Gap of an XYZ ferromagnet at its factorizing field on the dice lattice

Spins ½ sit on the dice lattice (each hub site has 6 neighbours; each rim site has 3 neighbours). H sums a term h over the bonds: P + 3Q, where P projects on 3|↑↑⟩ − 5|↓↓⟩ and Q on the singlet. Bound the least nonzero level Δ in the limit of large tori.

All bounds are rounded outwards (lower ones down, upper ones up). The percentage width comes from the printed bounds.

In Pauli matrices, h = 1 − (33/34)XX′ − (9/17)YY′ − (1/2)ZZ′ − (2/17)(Z + Z′). The two uniform products of |↑⟩ ± (√15/5)|↓⟩ have zero energy, and overlap by 1/4 per site.

Upper bounds. Call one ground state's spin 0 and the orthogonal spin 1. Then h gives 01 the energy 33/17 and 11 the energy 2/17, with amplitude −18/17 for 01 ↔ 10 and −√15/17 for 01 ↔ 11. Waves of a few flips become orthogonal to both ground states on large tori. One flip spread evenly over all sites costs 4 × 15/17 = 60/17. The normalized uniform waves of one flip on hub sites, one flip on rim sites and two on bonds have the matrix [[198/17,−54√2/17,−3√10/17], [−54√2/17,99/17,−3√5/17], [−3√10/17,−3√5/17,233/17]], whose lowest level gives Δ ≤ 3.35. The best one-flip Bloch wave found gives Δ ≤ 3.39. Bloch waves of all configurations within 1, 2 moves of one flip (9, 45 per cell, 0.05 s) give 3.35, 3.34, and 99.2% of the best one's weight is on single flips. Allowing up to 4 moves gains nothing in the first 3 digits.

Lower bounds come from H² ≥ γH. In H², products of disjoint bonds are ≥ 0, and adjacent ones obey {h,h′} ≥ −c(h + h′), with c set by the worse parity sector of three spins:
on ↓↑↑, ↑↓↑, ↑↑↓, ↓↓↓: h + h′ = [[60,−51,0,−15], [−51,102,−51,0], [0,−51,60,−15], [−15,0,−15,50]]/34, {h,h′} = [[459,−1530,1413,−570], [−1530,2601,−1530,765], [1413,−1530,459,−570], [−570,765,−570,625]]/578, c = 159/170
Also h ≤ h² ≤ 3h. So each bond is left with γ = 1 − 7 × 159/170 ≈ −5.5, which proves nothing.

Knabe's argument squares the star of bonds at each site, which counts each adjacent pair once and each h² twice. The star of 6 at hub sites has gap ≥ 1.244 and the star of 3 at rim sites has gap ≥ 1.03 (a root of 289x³ − 2890x² + 7161x − 4626). Then each bond is left with γ = 1.244 + 1.03 − 3 ≈ −0.73, which proves nothing.
The squares of bonds have gap ≥ 1.458 (a root of 289x³ − 4046x² + 13744x − 12336). Square each instead, correct the count of h², and pay c for the adjacent pairs left over. Then each bond is left with γ = 2 × 1.458 − 3 − 3 × 159/170 ≈ −2.9, which proves nothing.

A semidefinite program instead splits H² − γH, sharing out its nearby products and each P and Q among clusters so that every cluster's operator is ≥ 0:
clusters added | shapes so far | unknown weights | Δ ≥ | seconds
three connected sites | 3 | 6 | fails (≈ −3.8) | 0.02
a site with its neighbours and all their mutual bonds | 5 | 13 | 0.997 | 0.1
loops of 4 and 6 sites | 7 | 24 | 2.21 | 0.3
all connected sets of 4 | 13 | 66 | 2.29 | 0.2
all connected sets of 5 | 40 | 376 | 2.78 | 1
two loops with a common bond, up to 7 sites | 42 | 408 | 2.94 | 1
Without the products of disjoint bonds, the last row would give 1.05.

So 2.94 ≤ Δ ≤ 3.34, a width of 12% of the upper bound.